An SU(N) antiferromagnet on a graph of seven sites and eleven bonds

Each site has one of N colours A, B, …, and Pᵢⱼ swaps two sites. Enclose the lowest eigenvalue E₀ of
  (a) H = P₁₂ + 3P₂₃ + 3P₂₄ + 3P₂₅ + P₂₆ + 3P₂₇ + P₄₆ + P₄₇ + P₅₆ + P₅₇ + 3P₆₇, with N = 3
  (b) H = 4P₁₂ + 4P₂₃ + P₂₄ + P₂₅ + 4P₂₆ + 4P₂₇ + 3P₄₆ + 3P₄₇ + 3P₅₆ + 3P₅₇ + 4P₆₇, with N = 4
  (c) H = P₁₂ + P₂₃ + P₂₄ + P₂₅ + 3P₂₆ + 2P₂₇ + P₄₆ + 2P₄₇ + P₅₆ + 2P₅₇ + P₆₇, with N = 4

Bounds are rounded outwards (lower ones down, upper ones up). Percentages come from the rounded numbers as printed.

(a) Each swap is ±1, so E₀ ≥ −21. A group of sites is classified by Young diagrams of at most N rows, written by their row lengths. The sum of the swaps of a new site with the group equals the content of the new box, its column minus its row (Jucys and Murphy). Too few colours forbid the lowest contents. All the swaps within a group add up to the sum of its contents. The swaps of two new sites with a group add up to their two contents minus their own swap, which must be 1 if their boxes share a row and −1 if they share a column. Split H into the left sides of
  P₂₃ + P₂₄ + P₂₅ ≥ −2: site 2's box has content at least 1 − N = −2
  (1/2)(P₂₄ + P₂₅ + P₂₇ + P₄₆ + P₅₆ + P₆₇) ≥ −3/2: adding 2 and 6 to {4, 5, 7} gives at least 1 + 2 − 1 from (1, 1, 1), 0 − 2 − 1 from (2, 1), −1 + 0 − 1 from (3)
  P₁₂ + P₂₃ + P₂₄ + P₂₅ + P₂₇ ≥ −2: site 2's box has content at least −2
  (1/2)(P₂₇ + P₄₇ + P₅₇ + P₆₇) ≥ −1: site 7's box has content at least −2
  (1/2)(P₂₄ + P₂₆ + P₂₇ + P₄₆ + P₄₇ + P₆₇) ≥ −1: the narrowest diagram has contents 0, −1, −2, 1
  (1/2)(P₂₅ + P₂₆ + P₂₇ + P₅₆ + P₅₇ + P₆₇) ≥ −1: the narrowest diagram has contents 0, −1, −2, 1
  P₂₃ + P₆₇ ≥ −2
The shared terms add up: 1 + 1 + 1 = 3 for P₂₃; 1 + 1/2 + 1/2 + 1/2 + 1/2 = 3 for P₆₇; 1 + 1/2 + 1 + 1/2 = 3 for P₂₄, P₂₅; 1/2 + 1 + 1/2 + 1/2 + 1/2 = 3 for P₂₇; 1/2 + 1/2 = 1 for P₄₆, P₅₆, P₄₇, P₅₇, P₂₆. So E₀ ≥ −21/2 = −10.5.

For an upper bound, take the antisymmetric states of colours B on site 1; ABC on sites 2, 3 and 5; ABC on sites 4, 6 and 7. A swap is −1 within a group, and between groups its mean is the chance that the two colours agree. So ⟨H⟩ = 1/3 + 3·(−1) + 3·(1/3) + 3·(−1) + 1/3 + 3·(1/3) − 1 − 1 + 1/3 + 1/3 + 3·(−1) = −23/3 ≤ −7.6666.

Hence −10.5 ≤ E₀ ≤ −7.6666, a gap of 19% of the trial energy's depth below the spectrum's mean (at 7). Numerically (uncertified) E₀ ≈ −9.1272, so the upper bound has 52% of the slack.

(b) Each swap is ±1, so E₀ ≥ −34. Split H into the left sides of
  P₁₂ + P₂₃ + P₂₄ + P₂₅ + P₂₆ + P₂₇ ≥ −3: site 2's box has content at least −3
  P₂₆ + P₄₆ + P₅₆ + P₂₇ + P₄₇ + P₅₇ ≥ −4: adding 6 and 7 to {2, 4, 5} gives at least 1 − 3 − 1 from (1, 1, 1), −2 − 3 + 1 from (2, 1), −1 + 0 − 1 from (3)
  2(P₂₆ + P₄₆ + P₅₆ + P₆₇) ≥ −6: site 6's box has content at least −3
  2(P₂₇ + P₄₇ + P₅₇ + P₆₇) ≥ −6: site 7's box has content at least −3
  3P₁₂ + 3P₂₃ ≥ −6
Here 3 + 1 = 4 for P₁₂, P₂₃; 1 + 1 + 2 = 4 for P₂₆, P₂₇; 1 + 2 = 3 for P₄₆, P₅₆, P₄₇, P₅₇; 2 + 2 = 4 for P₆₇. So E₀ ≥ −25.

For an upper bound, take the antisymmetric states of colours BCD on sites 1, 2 and 3; ABCD on sites 4, 5, 6 and 7. So ⟨H⟩ = 4·(−1) + 4·(−1) + 1/4 + 1/4 + 4·(1/4) + 4·(1/4) + 3·(−1) + 3·(−1) + 3·(−1) + 3·(−1) + 4·(−1) = −43/2 = −21.5.

Hence −25 ≤ E₀ ≤ −21.5, a gap of 12% of the trial energy's depth below the spectrum's mean (at 17/2).

(c) Each swap is ±1, so E₀ ≥ −16. Split H into the left sides of
  P₂₄ + P₂₅ + P₂₆ + P₄₇ + P₅₇ + P₆₇ ≥ −4: adding 2 and 7 to {4, 5, 6} gives at least 1 − 3 − 1 from (1, 1, 1), −2 − 3 + 1 from (2, 1), −1 + 0 − 1 from (3)
  P₁₂ + P₂₃ + P₂₆ + P₂₇ ≥ −3: site 2's box has content at least −3
  P₂₆ + P₄₆ + P₅₆ + P₂₇ + P₄₇ + P₅₇ ≥ −4: adding 6 and 7 to {2, 4, 5} gives at least 1 − 3 − 1 from (1, 1, 1), −2 − 3 + 1 from (2, 1), −1 + 0 − 1 from (3)
Here 1 + 1 + 1 = 3 for P₂₆; 1 + 1 = 2 for P₄₇, P₅₇, P₂₇. So E₀ ≥ −11.

For an upper bound, take the antisymmetric states of colours ABC on sites 1, 3 and 4; ABCD on sites 2, 5, 6 and 7. So ⟨H⟩ = 1/4 + 1/4 + 1/4 − 1 + 3·(−1) + 2·(−1) + 1/4 + 2·(1/4) − 1 + 2·(−1) − 1 = −17/2 = −8.5.

Hence −11 ≤ E₀ ≤ −8.5, a gap of 20% of the trial energy's depth below the spectrum's mean (at 4).